Boundary terms in a cluster bound for the Kondo–Heisenberg model on the two-leg ladder at n = 1

Spin-½ electrons move on an infinite one-dimensional lattice with sites A and B in each cell. Each site i also has a localized spin ½, labelled i′. Each cell's bonds, with the far end's cell offset in brackets, are of two types:
  α (legs): A–A(1), B–B(1)
  β (rungs): A–B
Each site has three bonds.

  H = Σ_bonds [−t T_ij + J′ S_i′·S_j′] + Σ_sites J_K S_i·S_i′,

with T_ij = Σ_σ (c†_iσ c_jσ + h.c.) and S_i the spin at i. Here t = 1, J′ = 0.2 and J_K = 2. There is n = 1 electron per site, and e is the ground-state energy per site.

Take the cluster A0 A1 B1 A2, with sites numbered 1 to 4 in that order. Sites are named by position, so B1 is site B of cell 1. Which equalities between the means of equivalent operators raise its lower bound on e most, once the weights of H's own terms are optimized?

Bounds are rounded outwards (lower ones down, upper ones up). Gaps and percentages come from the printed numbers.

Averaging a ground state over the lattice's symmetries keeps its energy and gives equivalent terms equal means. All sites are equivalent. So if a cluster operator h has the same total coefficient, for each type of term, as one cell of H, then 2e = ⟨h⟩, which is at least the lowest level λ of h over all sectors of particle number and Sᶻ. Particle–hole symmetry makes a chemical potential unnecessary. A cluster's means refer to the lowest state of h, or to a mixture if there are several. The cluster has the bonds α 12 24, β 23. Equal weights give
  h = −(T_12 + T_23 + T_24) + (S_1·S_1′ + S_2·S_2′ + S_3·S_3′ + S_4·S_4′) + 0.2(S_1′·S_2′ + S_2′·S_3′ + S_2′·S_4′),
and e ≥ −2.5443. The largest sector has 346 states. Some of the means that should agree are (uncertified)
  S_1·S_1′ −0.514, S_2·S_2′ −0.175, S_3·S_3′ −0.514.
The optimized weights round to
  h = −2(T_12 + T_24)/2 − T_23 + 0.02(S_1·S_1′ + S_4·S_4′)/2 + 3.97 S_2·S_2′ + 0.01 S_3·S_3′ + 0.4(S_1′·S_2′ + S_2′·S_4′)/2 + 0.2 S_2′·S_3′.
With 0, 1, 2, … electrons the lowest levels are about −0.25, −3.79, −4.369, −4.373, −4.377, −4.373, −4.369, −3.79, −0.25. The proved minimum gives e ≥ −4.3774/2 = −2.1887.

Upper bounds come from trial states. Uncorrelated sites, filled at random so as to minimize just the on-site terms, have energy −1.5. A Fermi sea among frozen local spins (hardly any net spin) gives e ≤ −1.6468. Matrix-product states of bond dimension 16, 40 and 100 give e ≤ −1.9614, −2.0189 and −2.0336. A gap is the distance from a lower bound to −2.0336, relative to the energy −1.5 + 2.0336 = 0.5336 gained over the uncorrelated sites.

If operators F and G are equivalent in the lattice, a multiple of F − G may be added to h, and the best one forces ⟨F⟩ = ⟨G⟩. Below, operators are averaged over the permutations generated by (1 4). We write q_i = n_i − 1 and S_ij = ½ c†_i σ c_j + h.c. (σ being the Pauli matrices). For the five types of operator whose means disagree most, among simple ones on up to three orbitals, imposing just the most violated relation gives
  q_2² − q_1², with mean 0.180: e ≥ −2.1835;
  q_1² S_2·S_2′ − q_2² S_1·S_1′, with mean 0.107: e ≥ −2.1805;
  q_3² S_2·S_2′ − q_2² S_3·S_3′, with mean 0.107: e ≥ −2.1838;
  S_2′·S_3 − S_2·S_3′, with mean 0.077: e ≥ −2.1823;
  S_1·S_2′ − S_1′·S_2, with mean 0.077: e ≥ −2.1779.
Each step below makes such trials and keeps the best, reoptimizing all coefficients. An arrow is a translation, and ~ another symmetry.
step | F | G | their sites | ⟨F⟩, ⟨G⟩ before | both after | lower bound | its rise as a share of the starting gap
1 | S_1·S_2′ | S_1′·S_2 | A0 A1 ~ A0 A1 | 0.174, 0.097 | 0.094 | −2.1779 | 7.0%
2 | q_3² S_2·S_2′ | q_2² S_3·S_3′ | B1 A1 ~ A1 B1 | −0.013, −0.096 | −0.092 | −2.1748 | 2.0%
3 | q_3² | q_1² | B1 ~ A0 | 0.357, 0.259 | 0.344 | −2.1713 | 2.3%
4 | q_2² S_2′·S_3 | q_3² S_2·S_3′ | A1 B1 ~ B1 A1 | 0.029, 0.004 | 0.010 | −2.1681 | 2.1%
5 | q_1² S_1′·S_2′ | q_2² S_1′·S_2′ | A0 A1 ~ A1 A0 | −0.107, −0.121 | −0.120 | −2.1678 | 0.2%
6 | q_2² S_1·S_2′ | q_1² S_1′·S_2 | A1 A0 ~ A0 A1 | 0.016, 0.009 | 0.016 | −2.1649 | 1.9%
7 | q_1² | q_2² | A0 → A1 | 0.344, 0.335 | 0.335 | −2.1648 | 0.1%
8 | S_2·S_3′ | S_2′·S_3 | A1 B1 ~ A1 B1 | 0.092, 0.087 | 0.095 | −2.1645 | 0.2%
9 | S_3′·S_13 | S_1′·S_13 | B1 A0 ~ A0 B1 | 0.060, 0.055 | 0.058 | −2.1645 | 0%

At step 6 the largest mismatch, 0.033 between S_1′·S_13 and S_3′·S_13, would have gained 0.0001, against 0.0029 for the one kept.

Optimizing the weights of H's terms imposes 2 relations and gives −2.1887. Whole families (on any orbitals, primed or not), with X_ij = Σ_σ (c†_iσ c_jσ + h.c.)(n_i,−σ − ½), add to that:
family | more relations | lower bound | share of that gap closed
+ q_k² S_i·S_j | 9 | −2.1652 | 15%
+ S_i·S_j | 3 | −2.1751 | 8.8%
+ q_i² | 2 | −2.1823 | 4.1%
+ the families on up to two orbitals together | 6 | −2.1696 | 12%
+ the families on up to three orbitals together | 16 | −2.1643 | 16%
The single families' largest mismatches at the optimized weights are q_1² S_2·S_2′ 0.007 against q_2² S_1·S_1′ −0.100; S_1·S_2′ 0.174 against S_1′·S_2 0.097; q_2² 0.322 against q_1² 0.142.
The families X_ij and S_k·S_ij, with two relations in all, gain next to nothing alone and have no row. The last row took 0.7 s from a warm start, and the nine chosen relations reach 99.2% of its gain over their starting point.

The gap 0.1307 of the best bound splits among the terms of H by the difference of their uncertified means:
term | coefficient per site | mean in the bound | in the best trial state | part of the gap
S_i·S_i′ | 2 | −0.3691 | −0.5105 | −0.283
T_ij on α bonds | −1 | 0.8949 | 0.6624 | 0.233
S_i′·S_j′ on α bonds | 0.2 | −0.2791 | −0.1734 | 0.021
T_ij on β bonds | −0.5 | 0.8950 | 0.5987 | 0.148
S_i′·S_j′ on β bonds | 0.1 | −0.2791 | −0.1618 | 0.012

Result: −2.1643 ≤ e ≤ −2.0336, a gap of 24%. The lower bound comes from adding the families on up to three orbitals together, by a separate certificate that is not shown. The best mean-field energy found, −1.6468, is too high by 0.3868 to 0.5175.